Free energy of the three-state Potts ferromagnet on a two-dimensional net with coordination 6 and 8

The infinite net has sites A, B and C in each cell (x,y). The bonds are A–A(0,1), A–B, A–C, A–C(0,−1), A–C(1,−1), B–B(0,1), B–C, B–C(−1,0), B–C(0,−1), C–C(0,1) and their translates, where a bare letter means cell 0. Each site has one of the colours a, b, c, and δᵢⱼ is 1 for equal colours and 0 otherwise. The Boltzmann weight has a factor (3/2)^δᵢⱼ for each bond. Z sums these weights on a box of N sites with free boundaries. Bound p = lim (ln Z)/N, which is −βf per site.

Bounds are rounded outwards (lower ones down, upper ones up). Gaps and percentages come from the printed numbers.

The best product state found is uniform. By Gibbs–Bogoliubov, p is at least any state's entropy plus its mean log weight, here ln 3 + (10/9) ln(3/2), so p ≥ 1.5491.

Order the sites by y, then x, then letter, and write the weight as a product of one factor W per site, which depends on that site and on a few earlier ones, its shield. Summing over the last site turns its W into a number R(shield), and so on backwards, so each site multiplies Z by between min R and max R. Moving a positive factor from some sites in one W to their translates in another leaves p unchanged, and can make R more even. Each site is numbered 0, and its shield 1, 2, … is the first k of its list, but always includes those before the semicolon, with which it interacts.
A: C(1,−1), C(0,−1), A(0,−1); C(−1,0), B(0,−1), B(1,−1), A(−1,0), C(2,−1)
B: A, C(−1,0), C(0,−1), B(0,−1); C(1,−1), A(−1,0), B(1,−1), B(−1,0)
C: B, A, C(0,−1); C(−1,0), C(1,−1), A(−1,0), B(1,−1), C(2,−1)
Shield states are listed up to permuting the colours.

With nothing moved, only the sites that interact with site 0 matter.
A: W = (3/2)^(δ₀₁ + δ₀₂ + δ₀₃), so R(aaa) = 27/8 + 2 = 43/8, R(aab) = R(aba) = R(abb) = 9/4 + 3/2 + 1 = 19/4, R(abc) = 3×3/2 = 9/2.
B: W = (3/2)^(δ₀₁ + δ₀₂ + δ₀₃ + δ₀₄), so R(aaaa) = 81/16 + 2 = 113/16, R(aaab) = R(aaba) = R(abaa) = R(abbb) = 27/8 + 3/2 + 1 = 47/8, R(aabb) = R(abab) = R(abba) = 2×9/4 + 1 = 11/2, and otherwise R = 21/4.
C: W = (3/2)^(δ₀₁ + δ₀₂ + δ₀₃), so R(aaa) = 27/8 + 2 = 43/8, R(aab) = R(aba) = R(abb) = 9/4 + 3/2 + 1 = 19/4, R(abc) = 3×3/2 = 9/2.
Hence 9/2 × 21/4 × 9/2 ≤ e^(3p) ≤ 43/8 × 113/16 × 43/8, and 1.555 ≤ p ≤ 1.773.

At k = 3, move factors from 2,3 of A to 0,2 of C; 1,3 of B to 0,2 of A; 3,4 of B to 0,1 of C; 2,3 of C to 0,2 of A; 1,2 of C to 0,1 of B and 1,3 of C to 0,3 of B.
A: W = (3/2)^(δ₀₁ + δ₀₂ + δ₀₃) · (11/12)^δ₂₃ · (8/7)^δ₀₂ · (14/13)^δ₀₂, so R(aaa) = 99/26 + 2×11/12 = 220/39, R(aab) = 36/13 + 3/2 + 1 = 137/26, R(aba) = 9/4 + 24/13 + 1 = 265/52, R(abb) = 11/8 + 33/13 + 11/12 = 1507/312, R(abc) = 2×3/2 + 24/13 = 63/13.
B: W = (3/2)^(δ₀₁ + δ₀₂ + δ₀₃ + δ₀₄) · (7/8)^δ₁₃ · (8/9)^δ₃₄ · (11/10)^δ₀₁ · (13/12)^δ₀₃, so R(aaaa) = 6.248, R(aaab) = 5.707, R(aaba) = 3.713 + 1.625 + 1 = 6.338, R(aabb) = 5.256, R(aabc) = R(abca) = 5.600, R(abaa) = 5.073, R(abab) = 5.190, R(abac) = 4.971, R(abba) = 5.913, R(abbb) = 5.606, R(abbc) = 5.588, R(abcb) = 5.525, R(abcc) = 1.467 + 1.333 + 2.167 = 4.967.
C: W = (3/2)^(δ₀₁ + δ₀₂ + δ₀₃) · (12/11)^δ₀₂ · (9/8)^δ₀₁ · (13/14)^δ₂₃ · (10/11)^δ₁₂ · (12/13)^δ₁₃, so R(aaa) = 3.228 + 2×0.779 = 4.786, R(aab) = 2.510 + 1.364 + 0.909 = 4.783, R(aba) = 2.337 + 1.510 + 0.923 = 4.770, R(abb) = 1.567 + 2.279 + 0.929 = 4.775, R(abc) = 1.688 + 1.636 + 1.500 = 4.824.
Hence, rounding outwards, 1507/312 × 4.966 × 4.770 ≤ e^(3p) ≤ 220/39 × 6.338 × 4.824, and 1.579 ≤ p ≤ 1.717.

Next, arbitrary moved factors are optimized for each side separately, the lower one by a local search. The upper bound is then the Markov entropy decomposition, which replaces the entropy per site by that of a site given its shield. Gaps are relative to Δ = p − 1.5491, the gain over uniformly random states, which is 0.0844 at the midpoint of the best bounds.
k | shield states | p ≥ | p ≤ | gap/Δ | time
3 | 24 | 1.585 | 1.701 | 137% | 0.09 s
4 | 42 | 1.594 | 1.685 | 108% | 0.09 s
5 | 123 | 1.613 | 1.660 | 56% | 0.1 s
6 | 366 | 1.618 | 1.655 | 44% | 0.2 s
7 | 1,095 | 1.626 | 1.640 | 17% | 1 s
8 | 3,282 | 1.627 | 1.640 | 15% | 4 s

Adding A(−1,0) for A, B(1,−1) for B and B(1,−1) for C at k = 7 divides the gap by 2.6. The Bethe approximation, 1.6124, lies 17% of Δ below the best lower bound. At k = 6, the upper bound is 1.773 with nothing moved, no better with one-site factors, 1.660 with pairs, 1.656 with triples and 1.655 with four-site factors, as with all factors.

The local distribution that attains the k = 8 upper bound has, uncertified, ⟨δᵢⱼ⟩ = 0.509, against 0.333 in the product state. With the weight (3/2)^(δᵢⱼ) changed to w^(δᵢⱼ), the bounds on p are these.
w | product state ≥ | k = 6 ≥ | k = 6 ≤
8/7 | 1.246 | 1.2533 | 1.2557
5/4 | 1.346 | 1.3651 | 1.3726
4/3 | 1.418 | 1.450 | 1.465
3/2 | 1.549 | 1.618 | 1.655
5/3 | 1.788 | 1.802 | 1.865
2 | 2.335 | 2.337 | 2.351
3 | 3.663 | 3.66398 | 3.66428